The first gap of a non-separable three-dimensional optical lattice, without searching the zone

An atom in the infinite continuum has H = −(∂x² + 0.75∂y² + ∂z²) + V, of period 2π in each coordinate, with

V = −C₁ − 1.5 C₂ − 1.5 C₃ + 0.3 C₄ − 0.2 C₅ − 0.6 C₆ + 0.2 C₇
C₁ = cos x
C₂ = cos y
C₃ = cos z
C₄ = cos x cos y
C₅ = cos x cos z
C₆ = cos 2z
C₇ = cos x cos y cos 2z

All quantities are dimensionless, and Eₙ(k) is the nth Bloch level. Bound Δ = min E₂(k) − max E₁(k).

Bounds are rounded outwards (lower ones down, upper ones up). Percentages and bounds on Δ come from the printed numbers.

First compare with separable potentials. For factors in [−1, 1], a product falls short of 1 by at most the sum of their shortfalls, and is at most the mean of their squares. Both bounds are exact at the origin:

−1 + cos x + cos y ≤ C₄ ≤ 1/2 + (1/4) cos 2x + (1/4) cos 2y
−1 + cos x + cos z ≤ C₅ ≤ 1/2 + (1/4) cos 2x + (1/4) cos 2z
−2 + cos x + cos y + cos 2z ≤ C₇ ≤ 1/2 + (1/6) cos 2x + (1/6) cos 2y + (1/6) cos 4z
V ≥ V₋ = −0.8 − 0.5 cos x − 0.05 cos 2x − cos y − 1.5 cos z − 0.45 cos 2z
V ≤ V₊ = 0.45 − 1.2 cos x + (13/120) cos 2x − 1.5 cos y + (13/120) cos 2y − 1.7 cos z − 0.6 cos 2z + (1/30) cos 4z

Their bands are sums of one-dimensional bands, whose edges are periodic or antiperiodic levels. Leaving out the constants:

axis | V₋: band 1 starts above | V₋: band 2 starts above | V₊: band 1 ends below
x | −0.118 | 0.470 | −0.460
y | −0.446 | 0.471 | −0.764
z | −0.848 | 0.764 | −1.051

So E₁ ≤ 0.45 − 0.46 − 0.764 − 1.051 = −1.825 and, exciting along x, E₂ ≥ −0.8 + 0.47 − 0.446 − 0.848 = −1.624. That proves Δ ≥ 0.201.

Next put walls at x, y, z = ±π. Every Bloch state is allowed by free (Neumann) walls, and every state within hard (Dirichlet) walls obeys any Bloch condition. So at all k, E₂ is at least the second free level N₂, and E₁ at most the first hard level D₁. The box's states separate by parity. Term by term V ≥ −(1×1 + 1.5×1 + 1.5×1 + 0.3×1 + 0.2×1 + 0.6×1 + 0.2×1) = −5.3, and subdividing the cell proves V ≥ v = −4.31.

The factor cosⁿ(x/2) vanishes on the walls, and has ⟨−∂x²⟩ = n²/(8n − 4) and ⟨cos hx⟩ = n!²/[(n − h)!(n + h)!]. The product with n = 2, 3 and 4 has kinetic energy 1/3 + 27/80 + 4/7, and ⟨C₁⟩ = 2/3, ⟨C₂⟩ = 3/4, ⟨C₃⟩ = 4/5, ⟨C₄⟩ = 1/2, ⟨C₅⟩ = 8/15, ⟨C₆⟩ = 2/5 and ⟨C₇⟩ = 1/5. So D₁ ≤ −1.906, which with the bound from V₋ gives Δ ≥ 0.282.

N₂ is the least of the second all-even free level and the other parities' lowest ones.

In large bases of sines and cosines, Ritz's method and a Schur complement, with V ≥ −4.31 on the omitted functions, give:

walls | first function | its energy | lowest level | second level
free | 1 | 0 | [−2.013, −2.012] | [−0.479, −0.478]
free | sin(z/2) | 1 | [−0.270, −0.269] | –
free | sin(y/2) | 0.9375 | [−0.917, −0.916] | –
free | sin(x/2) | 0.75 | [−1.13666, −1.13665] | –
free | sin(y/2) sin(z/2) | 1.9375 | [0.881, 0.882] | –
free | sin(x/2) sin(z/2) | 1.7 | [0.545, 0.546] | –
free | sin(x/2) sin(y/2) | 1.7625 | [0.134, 0.135] | –
free | sin(x/2) sin(y/2) sin(z/2) | 2.7125 | [1.815, 1.816] | –
hard | cos(x/2) cos(y/2) cos(z/2) | −1.2875 | [−1.96042, −1.96041] | –

So N₂ ≥ −1.13666, from the sin(x/2) level, D₁ ≤ −1.96041, and Δ ≥ 0.82375. Conversely, E₂ ≤ −1.13665 at k = (1/2, 0, 0) and E₁ ≥ −1.96042 at (1/2, 1/2, 1/2), so Δ ≤ 0.82377. Reflected in the walls, a box's states are Bloch states, and here the walls lose nothing within the precision. Smaller bases, with at least one function for each level, fall short of that upper bound on Δ as follows.

kinetic energy up to | free functions | N₂ ≥ | D₁ ≤ | Δ ≥ | relative shortfall | time
1 | 13 | −3.59 | −1.28 | −2.31 | 380% | 36 ms
2.5 | 36 | −2.32 | −1.47 | −0.85 | 203% | 0.1 s
5 | 88 | −1.165 | −1.916 | 0.751 | 8.8% | 42 ms
10 | 213 | −1.1372 | −1.9587 | 0.8215 | 0.28% | 51 ms
20 | 548 | −1.13666 | −1.96037 | 0.82371 | 0.0073% | 0.1 s

Moving one pair of walls to 0 and 2π gives N₂ ≥ −1.974 and D₁ ≤ −1.125 for x; N₂ ≥ −2.007 and D₁ ≤ −0.885 for y; N₂ ≥ −2.007 and D₁ ≤ −0.218 for z. Each of these fails to separate the bands.